Weighted cluster bounds for the periodic Anderson model on the cross-linked ladder at n = 4/3

Spin-½ electrons move on an infinite one-dimensional lattice with sites A and B in each cell. Each site i also has a second orbital, labelled i′. Each cell's bonds, with the far end's cell offset in brackets, are of three types:
  α (legs): A–A(1), B–B(1), with t = 1
  β (rungs): A–B, with t = 1
  γ (diagonals): A–B(1), B–A(1), with t = −0.5
Each site has five bonds.

  H = −Σ_bonds t T_ij + Σ_sites [U₂ d_i′ + ε′ n_i′ − v T_ii′],

with T_ij = Σ_σ (c†_iσ c_jσ + h.c.), n_i = n_i↑ + n_i↓ and d_i = n_i↑ n_i↓. Here U₂ = 6, ε′ = −3 and v = 1. There are n = 4/3 electrons per site, or 8/3 per cell, and e is the ground-state energy per site. How well do clusters of 2 to 4 sites, and stars, bound e from below?

Bounds are rounded outwards (lower ones down, upper ones up), and levels are rounded down unless marked “about”. Unless stated otherwise, gaps and percentages come from the printed numbers.

Single bonds. Sharing each site's terms equally among its bonds writes H − μ Σ (n_i + n_i′), with μ = −2.6, as a sum of two-site operators h.
  α, 2 per cell: h = −T_12 − 0.2(T_11′ + T_22′) + 1.2(d_1′ + d_2′) − 0.08(n_1′ + n_2′) + 0.52(n_1 + n_2). With N = 0 to 8 electrons the lowest levels are 0, −0.28 − 0.2√2 ≥ −0.5629, −1.1201, −1.1969, −1.1737, −0.1569, 0.9599, 2.84 − 0.2√2 ≥ 2.5571 and 4.16.
  β, 1 per cell: the same h as α.
  γ, 2 per cell: h = 0.5 T_12 − 0.2(T_11′ + T_22′) + 1.2(d_1′ + d_2′) − 0.08(n_1′ + n_2′) + 0.52(n_1 + n_2). The levels are 0, −0.03 − 0.05√17 ≥ −0.2362, −0.4244, −0.4123, −0.2047, 0.6277, 1.6556, 3.09 − 0.05√17 ≥ 2.8838 and 4.16.
A cell has ⟨Σ (n_i + n_i′)⟩ = 8/3, so e ≥ [2 × (−1.1969) − 1.1969 + 2 × (−0.4244) − 2.6 × 8/3]/2 ≥ −5.6865.

Stars. Give each site its own terms, with μ = −1.6, and half of each of its bonds. Its neighbours then enter through a single orbital 2, with hopping ½√(Σt²).
  Σt² = 3 × 1² + 2 × 0.5², so h = −√0.875 T_12 − T_11′ + 6 d_1′ − 1.4 n_1′ + 1.6 n_1, with lowest levels 0, −1.7508, −2.3587, −2.5380, −1.1346, 1.4815 and 6.4 for N = 0 to 6.
So e ≥ [2 × (−2.5380) − 1.6 × 8/3]/2 ≥ −4.6714.

Upper bounds come from trial states. Uncorrelated sites, filled at random so as to minimize just the on-site terms, have energy about −3.5352. A Hartree–Fock state (local spins up to 0.42 per orbital, a net spin of 0.33 per site) gives e ≤ −4.0248. Matrix-product states of bond dimension 16, 40 and 100 give e ≤ −4.0330, −4.0701 and −4.0822. A gap is the distance from a lower bound to −4.0822, relative to the energy −3.5352 + 4.0822 = 0.5470 gained over the uncorrelated sites.

Anderson's clusters. Averaging a ground state over the lattice's symmetries keeps its energy and gives equivalent terms equal means. All sites are equivalent. So if a cluster operator h has the same total coefficient, for each type of term, as one cell of H − μ Σ (n_i + n_i′), then 2e − (8/3)μ = ⟨h⟩, which is at least the lowest level λ of h over all sectors of particle number and Sᶻ. Each bound has its own best μ, and a cluster's means refer to a mixture of the lowest states of h with the right density. The table gives the lower bound on e when each total is shared equally, and when the shares are optimized. Sites are named by position, so B1 is site B of cell 1.
row | sites | shape | bonds | largest sector | equal weights | optimized | gap | seconds
(a) | A0 B0 A1 | triangle | 1α 1β 1γ | 400 | −4.6710 | −4.5072 | 78% | 0.5
(b) | A0 B0 A1 B1 | complete graph | 2α 2β 2γ | 4900 | −4.2714 | −4.2714 | 35% | 2

Number the sites as listed, from 1. Row (a) has bonds α 13, β 12, γ 23. In its certificate, at μ = −2.59, h is the sum over rows of the coefficient times the average of the operators.
operators | equal share | mean at equal shares (uncertified) | optimized coefficient, rounded
T_ii′, total −2:
  T_11′ | 1/3 | 1.01 | −1
  T_22′ | 1/3 | 0.71 | −0.01
  T_33′ | 1/3 | 1.01 | −0.99
d_i′, total 12:
  d_1′ | 1/3 | 0.01 | 6
  d_2′ | 1/3 | 0.002 | −0.01
  d_3′ | 1/3 | 0.01 | 6.01
n_i′, total −0.82:
  n_1′ | 1/3 | 0.73 | −0.41
  n_2′ | 1/3 | 0.85 | 0.01
  n_3′ | 1/3 | 0.73 | −0.42
n_i, total 5.18:
  n_1 | 1/3 | 0.76 | 2.27
  n_2 | 1/3 | 0.18 | 0.64
  n_3 | 1/3 | 0.76 | 2.27
The terms that leave no choice add −2 T_13 − T_12 + T_23.
With 0, 1, 2, … electrons the lowest levels are about 0.00, −1.12, −2.02, −2.108, −2.108, −2.102, −2.087, −1.57, −0.41, 3.60, 8.53, 14.51, 20.72. The proved minimum gives e ≥ [−2.1085 − 2.59 × 8/3]/2 ≥ −4.5076. A separate certificate, not shown, has less rounded coefficients, and its own minimum over all particle numbers gives −4.5072. Equal weights let ⟨n_3⟩ exceed ⟨n_2⟩ by 0.58, and the optimum brings both to about 0.62.

Reweighting (a) gains 0.1638, or 28% of its gap at equal weights. By the unrounded bounds of separate runs, reweighting only n_i′ with n_i gives 85% of that gain, only T_ii′ gives 23% and only d_i′ gives 3%. Reweighting all but n_i′ with n_i gives 24%, all but T_ii′ gives 85% and all but d_i′ gives 88%.

The gap 0.4250 of (a) splits among the terms of H by the difference of their uncertified means:
term | coefficient per site | mean in the bound | in the best trial state | part of the gap
T_ii′ | −1 | 1.0867 | 0.8673 | 0.2194
T_ij on α bonds | −1 | 0.9304 | 0.5731 | 0.3573
T_ij on β bonds | −0.5 | 0.4281 | 0.2567 | 0.0857
T_ij on γ bonds | 0.5 | −0.4281 | 0.0467 | 0.2374
d_i′ | 6 | 0.0128 | 0.0151 | 0.0138
n_i′ | −3 | 0.7129 | 0.8758 | −0.4887
These approximate parts add up to 0.4249.

Result: −4.2714 ≤ e ≤ −4.0822, a gap of 35%. The lower bound comes from row (b), by a separate certificate that is not shown. The best mean-field energy found, −4.0248, is too high by 0.0574 to 0.2466.